Weighted clusters for the spin-1 bilinear-biquadratic model on the bilayer honeycomb lattice, J = (1, 1), b = −2

Spins 1 sit on the infinite bilayer honeycomb lattice. Its 2D cell has four sites (A1 to A4), and A2(−1,0) is A2 shifted by (−1,0) cells. Each cell's eight bonds form two symmetry classes:
class 1, J₁ = 1: A1–A2, A1–A2(−1,0), A1–A2(0,−1), A3–A4, A3–A4(1,0), A3–A4(0,1) (in a layer, making separate nets)
class 2, J₂ = 1: A1–A4, A2–A3 (rungs, making dimers)
H = Σ J [Sᵢ·Sⱼ + b (Sᵢ·Sⱼ)²] counts each bond once, with b = −2 and ħ = 1. Bound the ground-state energy per site, e.

Bounds are rounded outwards (lower ones down, upper ones up), and a tiny safety margin can shift even round values. Unless stated otherwise, gaps and percentages come from the printed numbers.

Let c₁, c₂ be the means of ⟨S·S⟩ over each class and q₁, q₂ those of ⟨(S·S)²⟩ over each class. Then e = 1.5 c₁ + 0.5 c₂ − 3q₁ − q₂. One bond has S·S = −2, −1, 1 at total spin 0, 1, 2, with levels −10, −3, −1. Term by term, e ≥ −2 × 10 = −20.0000.

Any state bounds e from above. These repeat a unit along the given cell vectors, perhaps with commuting or disjoint gates on top, so that interval arithmetic can evaluate them on the infinite lattice.
optimized unit | repeated by | e ≤
four unentangled spins | (1,0) (0,1) | −10 + 10⁻⁶
two 10-site clusters | (2,−5) (1,0) | −10.9159
two 10-site clusters joined by four 3-site and four 2-site gates | (2,−5) (1,0) | −11.1976

For Anderson's cluster bound, spread one cell's total couplings, 6 for c₁, 2 for c₂, −12 for q₁ and −4 for q₂, over the matching terms in a cluster, to make an operator W. Averaged over its symmetry copies, ⟨W⟩ = 4e in the ground state, so e ≥ λ/4 for its lowest eigenvalue λ. The weights can be tuned, and other terms added with weights that cancel over equivalent places, since neither changes that average. These are six of 22 clusters tried with tuned weights, each the best trade-off of bound and simplicity in its size range, except II, picked as a weaker contrast:
I, A1 with three of its four neighbours: A1, A4, A2(−1,0), A2(0,−1)
II, a square: A1, A2, A3, A4
III, A1 with its four neighbours: A1, A4, A2, A2(−1,0), A2(0,−1)
IV, A1 with its four neighbours and two further sites: A1, A2, A4, A2(−1,0), A2(0,−1), A3(−1,0), A3(0,−1)
V, a class-2 bond with its six neighbours: A1, A4, A2, A3, A2(−1,0), A2(0,−1), A3(−1,0), A3(0,−1)
VI, a square with six of its eight neighbours: A1, A2, A3, A4, A1(1,0), A1(0,1), A4(1,0), A4(0,1), A2(−1,0), A2(0,−1)

The table has certified lower bounds on e, with the number of free weights in brackets. The gap is from a row's best bound to the best trial state's energy, relative to 5.8643, that state's depth below the infinite-temperature energy −16/3.
cluster | sites | bonds by class | equal weights | tuned weights | added pair terms | added four-site terms | gap | seconds
I | 4 | 2+1 | −13.1117 | none free | none free | none free | 33% | <0.1
II | 4 | 2+2 | −16.5465 | none free | none free | none free | 91% | <0.1
III | 5 | 3+1 | −12.1730 | none free | none free | none free | 17% | <0.1
IV | 7 | 5+3 | −12.8161 | −12.1151 (6) | −12.0715 (16) | −12.0710 (45) | 15% | 3
V | 8 | 6+4 | −12.6850 | −12.0710 (2) | none free | none free | 15% | 0.4
VI | 10 | 8+4 | −12.3511 | −11.9009 (12) | −11.7812 (36) | not run | 10% | 65
On VI, tuned weights close 39% of the gap from −12.3511 and added pair terms 10%.

Number the sites of VI from 1 to 10. Each row's terms share its weight evenly.
for | terms | equal weight | mean in a ground state of that W | tuned weight
c₁ | 1–2 | 0.75 | −0.722 | 2.8
c₁ | 1–9, 1–10 | 1.5 | −1.296 | 0.7
c₁ | 2–5, 2–6 | 1.5 | −1.213 | 1
c₁ | 3–4 | 0.75 | −1.180 | 0.2
c₁ | 3–7, 3–8 | 1.5 | −1.109 | 1.3
c₂ | 1–4 | 0.5 | −0.853 | 0.3
c₂ | 2–3 | 0.5 | −0.801 | 2.7
c₂ | 5–7, 6–8 | 1 | −1.395 | −1
q₁ | 1–2 | −1.5 | 1.979 | −1.9
q₁ | 1–9, 1–10 | −3 | 2.733 | −2.6
q₁ | 2–5, 2–6 | −3 | 2.640 | −3.7
q₁ | 3–4 | −1.5 | 2.566 | −1.6
q₁ | 3–7, 3–8 | −3 | 2.487 | −2.2
q₂ | 1–4 | −1 | 2.091 | −1.3
q₂ | 2–3 | −1 | 2.047 | −1.8
q₂ | 5–7, 6–8 | −2 | 2.896 | −0.9
Equal weights let q₁ be 1.979 on 1–2 but 2.733 on the equivalent 1–9. Tuning gives these two terms the weights −1.9 and −1.3, and both means become 2.432 in a mixture of the tuned W's lowest states. For total Sᶻ = 0, 1, 2, 3, 4, W's lowest levels are −47.6058, −47.6058, −47.6058, −46.6975, −46.1851, and no other sector goes below the least of them. With these rounded weights, interval Cholesky factorization proves W ≥ −47.6058, so e ≥ −11.9015. The table's −11.9009 comes from a separate certificate, with the weights tuned to seven decimals.

That optimum still tells apart operators that the lattice makes equivalent. Added terms equalize the sets (a), (b) and (c) in turn, each the best of up to four tried, using 13 of the 24 further free weights.
set | added terms | mean just before its turn | weight
(a) | S·S on 1–7, 1–8 | −0.745 | 1.1
(a) | S·S on 3–9, 3–10 | −0.751 | 0.4
(a) | S·S on 4–5, 4–6 | −1.012 | −1
(a) | S·S on 5–8, 6–7 | −1.010 | −0.5
(b) | S·S on 1–5, 1–6 | 0.806 | −0.8
(b) | S·S on 2–9, 2–10 | 0.827 | −4.5
(b) | S·S on 4–7, 4–8 | 0.867 | 1.9
(b) | S·S on 5–6 | 0.834 | 0.5
(b) | S·S on 7–8 | 0.867 | 0.8
(b) | S·S on 9–10 | 0.923 | 2.1
(c) | (S·S)² on 1–5, 1–6 | 1.137 | 1.2
(c) | (S·S)² on 2–9, 2–10 | 1.130 | −3.9
(c) | (S·S)² on 4–7, 4–8 | 1.138 | 0.7
(c) | (S·S)² on 5–6 | 1.143 | 0.5
(c) | (S·S)² on 7–8 | 1.143 | 0.3
(c) | (S·S)² on 9–10 | 1.178 | 1.2
The 16 earlier weights are now 1, 0.7, 0.6, 1.4, 2.3, 0.6, 2, −0.6, −2.7, −2.9, −3, −1, −2.4, −1.2, −2.5, −0.3. With this rounding, W ≥ −47.1730, so e ≥ −11.7933, a gain of 0.1082. With unrounded weights, the three steps bring 67%, 22% and 11% of the gain. The table's −11.7812 comes from a separate certificate, with all 36 free weights tuned to seven decimals.

The best lower bound is the table's entry for VI with added pair terms, whose certificate isn't printed. So −11.7812 ≤ e ≤ −11.1976, which is 1.1976 to 1.7812 below the unentangled state's −10. Diagonalizing 12 sites with periods (1,1) (1,−2) gives an uncertified −11.7753.
uncertified mean | optimum of cluster VI | best trial state | difference × coefficient in e
c₁ | −1.1258 | −1.0368 | 0.1335
c₂ | −1.0657 | −1.1437 | −0.0390
q₁ | 2.4091 | 2.2315 | 0.5328
q₂ | 2.3321 | 2.3762 | −0.0441
The last column adds up to 0.5832, which differs from cluster VI's gap of 0.5836 owing to rounding.

Retuning cluster V, without added terms, at other values of b gives these bounds, beside its uncertified means:
b | e ≥ | c₁ | c₂ | q₁ | q₂
−3.5 | −19.4634 | −1.07 | −1.07 | 2.48 | 2.47
−3 | −16.9908 | −1.09 | −1.09 | 2.47 | 2.47
−2.5 | −14.5256 | −1.11 | −1.11 | 2.46 | 2.46
−1.5 | −9.6314 | −1.17 | −1.17 | 2.43 | 2.42
−1 | −7.2138 | −1.20 | −1.20 | 2.41 | 2.39
0 | −2.5001 | −1.25 | −1.25 | 2.29 | 2.29
Used as a trial state at another b, the original ground state has energy e + (1.5 q₁ + 0.5 q₂)(b + 2), which can't be below that row's bound. Since e ≤ −11.1976, b = 0 gives 1.5 q₁ + 0.5 q₂ ≥ (−2.5001 + 11.1976)/2 ≥ 4.348 and b = −3.5 gives 1.5 q₁ + 0.5 q₂ ≤ (−19.4634 + 11.1976)/(−1.5) ≤ 5.511.